Weighted Anderson clusters for a spin-½ Heisenberg branched chain with four sites and one pendant spin per cell

Each cell n ∈ ℤ has spins aₙ, bₙ, cₙ and dₙ of length ½ (ħ = 1), and

H = Σₙ [0.75 (aₙ·bₙ + cₙ·dₙ) − aₙ·aₙ₊₁ − bₙ·cₙ].

Bound the ground-state energy per cell, e, by sharing each coupling among its copies in a finite cluster, equally and then optimally.

Gaps and percentage ranges come from the printed, rounded bounds, and the ranges are rounded outwards (lower ends down, upper ends up).

If the translates of K add up to H, then e is at least K's lowest level. All bounds are verified and rounded outwards. On the consecutive sites a₁, b₁, c₁, d₁, a₂ (written a₁…a₂), equal shares give

K = (3/4) (a₁·b₁ + c₁·d₁) − a₁·a₂ − b₁·c₁.

The sectors of K begin at −1.357 for total spin ½ (5 multiplets), −0.833 for 3/2 (4) and −0.125 for 5/2 (1). So e ≥ −1.357.

On a₁…a₃, equal shares give

K = (3/8) (a₁·b₁ + a₂·b₂ + c₁·d₁ + c₂·d₂) − (1/2) (a₁·a₂ + a₂·a₃ + b₁·c₁ + b₂·c₂).

The sectors of K begin at −1.33503 for total spin ½ (42 multiplets), −1.114 for 3/2 (48), −0.832 for 5/2 (27), −0.488 for 7/2 (8) and −0.125 for 9/2 (1). So e ≥ −1.336.

The lowest multiplet has ⟨a₁·b₁⟩ = −0.65 and ⟨a₂·b₂⟩ = −0.58; ⟨a₁·a₂⟩ = 0.163 and ⟨a₂·a₃⟩ = 0.211; ⟨b₁·c₁⟩ = 0.156 and ⟨b₂·c₂⟩ = 0.163; ⟨c₁·d₁⟩ = −0.704 and ⟨c₂·d₂⟩ = −0.698. To first order, moving part of a positive coupling to a copy with a higher mean, or of a negative coupling to a copy with a lower mean, raises the level, though the joint optimum need not follow this for every copy. Optimizing and rounding gives

K = 0.2 a₁·b₁ + 0.55 a₂·b₂ − 0.6 a₁·a₂ − 0.4 a₂·a₃ − 0.2 b₁·c₁ − 0.8 b₂·c₂ + 0.1 c₁·d₁ + 0.65 c₂·d₂.

The sectors of K begin at −1.326 for total spin ½, −1.235 for 3/2, −1.095 for 5/2, −0.715 for 7/2 and −0.125 for 9/2. So e ≥ −1.326.

Matrix-product states of bond dimension χ give e ≤ −1.227 (χ = 2), −1.267 (χ = 4), −1.3078 (χ = 8), −1.3085 (χ = 16) and −1.3086 (χ = 32 to 48). For 13 of the 30 clusters tried, picked by their results, the table has the lower bound with equal shares, that level's total spin, and the bound with optimized shares. A gap is the distance to −1.3086 as a fraction of |e| ≈ 1.3086.

cluster | spins | states | equal shares | total spin | gap | optimized | gap | time
a₁…a₂ | 5 | 32 | −1.357 | ½ | 3.7% | −1.357 | 3.7% | 0.01 s
d₁…a₃ | 6 | 64 | −1.357 | degenerate | 3.7% | −1.357 | 3.7% | 0.02 s
a₁…c₂ | 7 | 128 | −1.370 | ½ | 4.7% | −1.356 | 3.6% | 0.05 s
a₁…d₂ | 8 | 256 | −1.356 | 0 | 3.6% | −1.356 | 3.6% | 0.02 s
a₁…a₃ | 9 | 512 | −1.336 | ½ | 2.1% | −1.326 | 1.3% | 0.09 s
b₁…b₃ | 9 | 512 | −1.376 | ½ | 5.2% | −1.357 | 3.7% | 0.09 s
c₁…c₃ | 9 | 512 | −1.383 | ½ | 5.7% | −1.356 | 3.6% | 0.08 s
d₁…d₃ | 9 | 512 | −1.356 | ½ | 3.6% | −1.356 | 3.6% | 0.02 s
d₁…a₄ | 10 | 1024 | −1.336 | degenerate | 2.1% | −1.326 | 1.3% | 0.1 s
a₁…c₃ | 11 | 2048 | −1.344 | ½ | 2.7% | −1.326 | 1.3% | 0.3 s
a₁…d₃ | 12 | 4096 | −1.336 | 0 | 2.1% | −1.326 | 1.3% | 0.5 s
a₁…a₄ | 13 | 8192 | −1.327 | ½ | 1.4% | −1.3157 | 0.54% | 0.7 s
d₁…a₅ | 14 | 16384 | −1.327 | degenerate | 1.4% | −1.3157 | 0.54% | 2 s

So −1.3157 ≤ e ≤ −1.3086. The lower bound comes from the row a₁…a₄, by a separate certificate that is not printed. Optimized, a₁…a₃ already beats the −1.327 of 13 spins with equal shares. The cluster b₁…b₃, which cuts a₁·b₁, a₁·a₂ on the left and a₃·a₄, b₃·c₃ on the right, leaves an optimized gap of 0.0484, which is 2.8 times the 0.0174 of a₁…a₃, which cuts a₀·a₁ on the left and a₃·b₃, a₃·a₄ on the right. On a₁…c₃ optimizing gains 0.018. With the rest kept equal, reweighting aₙ·bₙ and cₙ·dₙ alone recovers 29% of the unrounded gain; aₙ·aₙ₊₁ and bₙ·cₙ alone, 42% (separate gains need not add up).

On a₁…a₄, the rounded shares below, listed from left to right, prove e ≥ −1.3158. This cluster's −1.3157 in the table above uses the shares before rounding. At the optimum, some state of the lowest level gives all copies of a term one mean. The means are uncertified.

term | copies' means at equal shares | new shares | common mean at the optimum | trial state
aₙ·bₙ | −0.66, −0.61, −0.58 | 0.04, 0.37, 0.34 | −0.611 | −0.623
aₙ·aₙ₊₁ | 0.16, 0.16, 0.21 | −0.28, −0.5, −0.22 | 0.172 | 0.156
bₙ·cₙ | 0.16, 0.16, 0.16 | −0.06, −0.48, −0.46 | 0.160 | 0.158
cₙ·dₙ | −0.71, −0.70, −0.70 | 0.04, 0.36, 0.35 | −0.701 | −0.703

The classical energy is −0.875, so fluctuations deepen it by 49.5 to 50.4%. Linear spin-wave theory gives −1.1432, above [−1.3157, −1.3086].

With coupling J on aₙ·bₙ and cₙ·dₙ, the cluster a₁…a₃ has these rounded best shares. The upper bounds use χ ≤ 16.

J | equal-share bound | shares of aₙ·bₙ | aₙ·aₙ₊₁ | bₙ·cₙ | cₙ·dₙ | e ≥ | e ≤
0.375 | −0.870 | 0.1, 0.275 | −0.6, −0.4 | −0.3, −0.7 | 0.1, 0.275 | −0.866 | −0.843
1.125 | −1.846 | 0.2, 0.925 | −0.6, −0.4 | −0.2, −0.8 | 0.2, 0.925 | −1.834 | −1.822
1.5 | −2.377 | 0.2, 1.3 | −0.5, −0.5 | −0.1, −0.9 | 0.2, 1.3 | −2.3645 | −2.3565
2.25 | −3.466 | 0.2, 2.05 | −0.5, −0.5 | −0.1, −0.9 | 0.2, 2.05 | −3.4537 | −3.4498